The best order of 6 unequal ions on a ring

6 classical particles move on a circle of radius 1: 3 of kind A (charge q = 2), 2 of kind B (charge q = 3) and 1 of kind C (charge q = 9). A pair at chord distance r adds qq′/r. Find the order in the ground state, and enclose its energy E₀.

Bounds, including the cost of other orders, are rounded outwards (lower ones down, upper ones up), and the closest rival's energy down and its slack up. Percentages come from the printed bounds.

Clusters first. Each pair is best off diametrically opposite, which gives AA 3 × 2, AB 6 × 3, AC 3 × 9, BB 1 × 4.5, BC 2 × 13.5. So E₀ ≥ 82.5. The sum of a triple's three such pair energies has the minimum (certified as below) AAA 6.928 (×1), AAB 9.206 (×6), AAC 22.265 (×3), ABB 12.079 (×3), ABC 28.524 (×6), BBC 35.587 (×1). Each pair lies in 4 triples, and dividing the total by 4 gives E₀ ≥ 92.98. The 15 clusters of 4, divided by 6, give 101.34. The 6 clusters of 5, divided by 4, give 108.38.

In a fixed cyclic order a pair's angle θ stays between 0 and 2π, and with r = 2 sin(θ/2) its energy has a second derivative of at least (1/8)qq′. Under shifts δ with Σqδ = 0, the pairs' Taylor terms ½ × (1/8)qq′(δ − δ′)² add up to (21/16)Σqδ², as Σq = 21. So trial angles with net torques G (per radian) bound their whole order by E ≥ E_trial − Σ (4/21)G²/q. Take AABBAC at 0, 44.2, 93.8, 150.6, 202.1, 281.4 degrees. For each later particle, a row gives the distance, the pair energy and the torque on that particle, each calculated from the angles.
A₁ | 0.7524, 5.3159783, 6.5458 | 1.4603, 4.1086757, 1.9224 | 1.9345, 3.1015197, 0.4068 | 1.9629, 2.0377798, −0.199 | 1.2668, 14.2094597, −8.6803
A₂ | 0.8389, 7.1521876, 7.7394 | 1.6015, 3.7465748, 1.4014 | 1.9629, 2.0377798, 0.199 | 1.756, 10.2507682, −2.7945
B₃ | 0.9512, 9.461251, 8.7491 | 1.6211, 3.7011767, 1.3371 | 1.9956, 13.5297456, −0.4493
B₄ | 0.8689, 6.9053579, 7.1581 | 1.8185, 14.8476285, 3.3989
A₅ | 1.2762, 14.1044575, 8.5095
particle | G | slack
A₁ | 0.0043 | 1.8×10⁻⁶
A₂ | 0.0005 | 2.4×10⁻⁸
B₃ | 0.0249 | 3.9×10⁻⁵
B₄ | 0.0003 | 5.7×10⁻⁹
A₅ | −0.0143 | 1.9×10⁻⁵
C₆ | −0.0157 | 5.2×10⁻⁶
The rows' pair energies sum to 28.7734132 + 23.1873104 + 26.6921733 + 21.7529864 + 14.1044575. The minimum for AABBAC is therefore in [114.510275, 114.510341].

trial for AABBAC | lower | upper | gap/E₀
equal spacing | 94 | 119 | 22%
equilibrium rounded to 5° | 114.40 | 114.55 | 0.13%
equilibrium rounded to 1° | 114.498 | 114.513 | 0.013%
equilibrium rounded to 0.1° | 114.510275 | 114.510341 | 5.8×10⁻⁵%
Measured from the final upper bound, the cluster bounds leave 28%, 19%, 12% and 5.4%.

The closest rival, ABABAC, taken at 0, 51.2, 100.8, 150.4, 201.6, 280.8, has the torques −0.0014, 0.0176, 0, −0.0176, 0.0014, 0, so it can't go below its energy less its slack, 114.51453 − 0.00004 = 114.51449. Certifying all 6 orders (up to rotation and reflection) at their equilibria, in interval arithmetic, took under 0.01 s.
rank | order | spacings, each to the nearest degree | E, at least
1 | AABBAC | 44, 50, 57, 51, 79, 79 | 114.510325
2 | ABABAC | 51, 50, 50, 51, 79, 79 | 114.51452
3 | AABABC | 44, 49, 50, 51, 88, 79 | 114.646
4 | AABACB | 43, 49, 51, 79, 88, 50 | 114.681
5 | AAABBC | 44, 43, 49, 58, 88, 78 | 114.702
6 | AAABCB | 42, 42, 50, 88, 88, 50 | 114.856
The first equilibrium's energy is at most 114.510326. So 114.510325 ≤ E₀ ≤ 114.510326, and the ground state is AABBAC. Any inequivalent order costs at least 0.0041 more, about 0.0036% of E₀.